What does it cost to align the spins of Mo³⁴⁺?

Mo³⁴⁺ (oxygen-like molybdenum) has 8 electrons and a fixed nucleus, with H = Σᵢ(−½∇ᵢ² − 42/rᵢ) + W (continuum, nonrelativistic, atomic units), where W sums 1/rᵢⱼ over 28 pairs. Bound the lowest energy E(S) at total spin S = 0, 1, 2, 3 and 4, and compare it with the ground state's, E₀.

Bounds, including those on the percentage cost of full polarization, are rounded outwards (lower ones down, upper ones up). Gaps and percentages come from the printed numbers.

The Hartree–Fock determinant 1s² 2s² 2p⁴ ³P gives E₀ ≤ −2856.9. A multiplet of spin S or more has a component with 4 + S electrons up and 4 − S down, which fill levels separately. Without W, shell n holds n² of each at −882/n²:

S | up, by shell | down, by shell | Σ 1/(2n²) | E(S) ≥
0 | 1 + 3 | 1 + 3 | 7/4 | −3087.0
1 | 1 + 4 | 1 + 2 | 7/4 | −3087.0
2 | 1 + 4 + 1 | 1 + 1 | 121/72 | −2964.5
3 | 1 + 4 + 2 | 1 | 29/18 | −2842.0
4 | 1 + 4 + 3 | 0 | 7/6 | −2058.0

This already excludes S ≥ 3 for the ground state. Smearing the 8 electrons to Gaussians of width s lowers their repulsion, and their difference from a screening charge (charges q shaped like exp(−r²/a²)) has a positive Coulomb energy. Dropping that square gives Onsager's inequality W ≥ Σᵢu(rᵢ) − D, with u(r) = maxₛ[Σq erf(r/√(a² + s²))/r − 1/(√(2π)s)] and D = ΣΣqq′/√(π(a² + a′²)). That leaves independent electrons, whose lowest levels we add up. In −½∇² − 42/r + u with no condition on the spin, (q, a) = (1.5, 0.035), (2.65, 0.087), (3.81, 0.16) gives D ≤ 243.81 and, per electron, the lower bounds 1s² −808.19, 2s² −176.83, 2p⁴ −171.88, so E₀ ≥ −2657.56 − 243.81 ≥ −2901.4.

Refitting the screening for each S, and taking a determinant of that spin, brackets each excitation energy:

S | determinant | E(S) ≤ | E(S) ≥ | E(S) − E₀
0 | 1s² 2s² 2p⁴ | −2856.1 | −2901.4 | 0 to 45.3
1 | 1s² 2s² 2p⁴ | −2856.9 | −2901.4 | 0 to 44.5
2 | 1s² 2s² 2p³ 3s | −2762.5 | −2802.4 | 54.5 to 138.9
3 | 1s² 2s 2p³ 3s 3p | −2660.4 | −2695.6 | 161.3 to 241.0
4 | 1s 2s 2p³ 3s 3p² | −1924.8 | −1945.4 | 911.5 to 976.6

Here are the certificates for four of these rows. For S = 1, (q, a) = (1.5, 0.035), (2.65, 0.087), (3.81, 0.16) and D ≤ 243.81 (the unrounded sum of self-energies near 25.6, 32.2, 36.2 and cross terms near 47.8, 39.4, 62.6). For S = 2, (q, a) = (1.73, 0.037), (3.97, 0.11), (2.24, 0.26) and D ≤ 216.11 (the unrounded sum of self-energies near 32.3, 57.2, 7.70 and cross terms near 66.8, 16.7, 35.5). For S = 3, (q, a) = (1.79, 0.038), (3.46, 0.11), (2.7, 0.3) and D ≤ 197.83 (the unrounded sum of self-energies near 33.6, 43.4, 9.69 and cross terms near 60.0, 18.0, 33.0). For S = 4, (q, a) = (1.21, 0.051), (3.32, 0.12), (3.44, 0.32) and D ≤ 149.82 (the unrounded sum of self-energies near 11.5, 36.6, 14.8 and cross terms near 34.8, 14.5, 37.7). Lower bounds on the filled levels:

subshell | S = 1 | S = 2 | S = 3 | S = 4
1s | 1↑ 1↓ −808.19 | 1↑ 1↓ −813.48 | 1↑ 1↓ −817.08 | 1↑ −832.38
2s | 1↑ 1↓ −176.83 | 1↑ 1↓ −179.56 | 1↑ −181.59 | 1↑ −186.05
2p | 3↑ 1↓ −171.88 | 3↑ −175.09 | 3↑ −177.42 | 3↑ −183.04
3s | empty | 1↑ −74.94 | 1↑ −75.59 | 1↑ −76.84
3p | empty | empty | 1↑ −74.08 | 2↑ −75.57

So E(1) ≥ −2657.56 − 243.81 ≥ −2901.4, E(2) ≥ −2586.29 − 216.11 ≥ −2802.4, E(3) ≥ −2497.68 − 197.83 ≥ −2695.6 and E(4) ≥ −1795.53 − 149.82 ≥ −1945.4. As −2802.4 > −2856.9, every ground state of Mo³⁴⁺ has S ≤ 1. Between neighbouring rows the bounds prove E(1) < E(2), E(2) < E(3) and E(3) < E(4).

Each gap, split by evaluating the steps in the determinant, against its exchange energy X (uncertified):

S | gap | smearing loss | dropped square | the rest | X | gap/X
0 | 45.3 | 22.4 | 22.6 | 0.3 | 55.8 | 0.81
1 | 44.5 | 21.8 | 22.3 | 0.4 | 56.6 | 0.79
2 | 39.9 | 19.5 | 20.1 | 0.3 | 53.6 | 0.74
3 | 35.2 | 17.1 | 17.8 | 0.3 | 52.7 | 0.67
4 | 20.6 | 8.3 | 12.0 | 0.3 | 43.4 | 0.47

From S = 0 to 4 the antiparallel pairs, which no Fermi hole keeps apart, go from 16 to 0, and the smearing loss from 40% to 19% of X. Full polarization costs between 31.9% and 33.7% of the total binding energy.